Partition function of an Ising spin glass on a wheel of 8 spokes

Spins σ = ±1 on sites a to i have H = −ΣJσσ′ over 16 bonds.
J = 1: ab, ae, af, ah, cd, fg
J = −1: ag, bi, gh
J = 3: ad, ai, bc, hi
J = −3: ac, de, ef
Bound ln Z at kT = 3.

Bounds are rounded outwards (lower ones down, upper ones up), and the gaps between them come from the printed numbers.

As a trial state, keep only the tree ac, ad, ai, bc, de, ef, gh, hi. Correlations multiply along it, with t₁ = tanh(1/3) = 0.3215 and t₃ = tanh(1) = 0.7616, so the other bonds' J⟨σσ⟩ are: ab via c, −t₃²; ae via d, −t₃²; af via de, t₃³; ag via ih, t₁t₃²; ah via i, t₃²; bi via ca, t₃³; cd via a, −t₃²; fg via edaih, −t₁t₃⁵. Gibbs–Bogoliubov adds (−2t₃² + t₁t₃² + 2t₃³ − t₁t₃⁵)/T to 9 ln 2 + 7 ln cosh(1) + ln cosh(1/3), so ln Z ≥ 9.271. Retuning the tree's correlations gives 9.395, with ad moving most, to 0.58.

If a random tree contains each bond with probability ρ, then H is the mean of tree models with couplings J/ρ, and convexity bounds ln Z from above. With the two trees
ac, ae, ag, bc, bi, de, fg, hi
ab, ad, af, ah, ai, cd, ef, gh
equally likely, ln Z ≤ 9 ln 2 + (9/2) ln cosh(2/3) + (7/2) ln cosh(2) ≤ 11.810. Weighting all spanning trees by Π|J| makes ρ = |J| times the effective resistance: it runs from about 0.27 on ae to about 0.75 on ef. The unrounded values give 11.458.

Any n sites can hold Σρ ≤ n − 1, and within that limit the best ρ evens out |J|/ρ. Taking the densest part each time, and then contracting it, gives the bonds among a, b, c, d, e, f, h, i, with Σ|J| = 27 for seven tree bonds; then ag, fg, gh, with Σ|J| = 3 for one tree bond. So ln Z ≤ 9 ln 2 + 7 ln cosh(9/7) + ln cosh(1) ≤ 11.336, whatever the signs.

Splitting Z by the relative signs of some spins merges them into one, which feels the sum of their fields. Each line bounds one branch's ln Z with its own best ρ, after any constant ΣJσσ′/T among the merged spins.
a = c: field 4b + 4d + e + f − g + h + 3i; −1 + 8 ln 2 + 6 ln cosh(4/3) + ln cosh(1) ≤ 9.224
a = −c: field −2b + 2d + e + f − g + h + 3i; 1 + 8 ln 2 + 2 ln cosh(7/6) + 3 ln cosh(10/9) + 2 ln cosh(1) ≤ 10.108
a = c = e: field 4b + d − 2f − g + h + 3i; −2/3 + 7 ln 2 + 3 ln cosh(4/3) + 2 ln cosh(5/6) + ln cosh(1/3) ≤ 6.9884
a = c = −e: field 4b + 7d + 4f − g + h + 3i; −4/3 + 7 ln 2 + ln cosh(7/3) + 4 ln cosh(4/3) + ln cosh(1) ≤ 8.4315
a = −c = e: field −2b − d − 2f − g + h + 3i; 4/3 + 7 ln 2 + 2 ln cosh(7/6) + ln cosh(1) + 2 ln cosh(5/6) + ln cosh(1/3) ≤ 8.4323
a = −c = −e: field −2b + 5d + 4f − g + h + 3i; 2/3 + 7 ln 2 + ln cosh(5/3) + ln cosh(4/3) + 2 ln cosh(7/6) + 2 ln cosh(1) ≤ 9.2344
The table sums Z over these branches and those of further splits, giving each its own retuned tree for the lower bound. The spins are picked greedily for the upper bound, in an untimed search. Gaps are relative to ln Z − 9 ln 2, which by enumeration is 3.249.
spins merged | ln Z ≥ | ln Z ≤ | gap | time
ac | 9.415 | 10.454 | 32% | 0.07 s
ace | 9.456 | 9.929 | 15% | 0.1 s
aceg | 9.474 | 9.654 | 5.5% | 0.2 s
acegi | 9.486 | 9.487 | 0.031% | 0.03 s

Of eight rings of 3 bonds, abc, abi, acd, ade, aef and afg are frustrated; of eight rings of 4 bonds, abih and afgh are frustrated. Enumeration gives the levels −22 (×2), −20 (×4), −18 (×4), −16 (×6), … and ln Z = 9.487. Bethe's choice ρ = 1 gives 9.766, which the bounds already show to be too high. At other temperatures, without branching, ln Z is bounded as follows.
T | tree ≥ | exact | reweighted ≤
12 | 6.45 | 6.48 | 6.63
6 | 7.08 | 7.15 | 7.72
3/2 | 15.86 | 15.93 | 20.76
3/4 | 30.15 | 30.17 | 40.70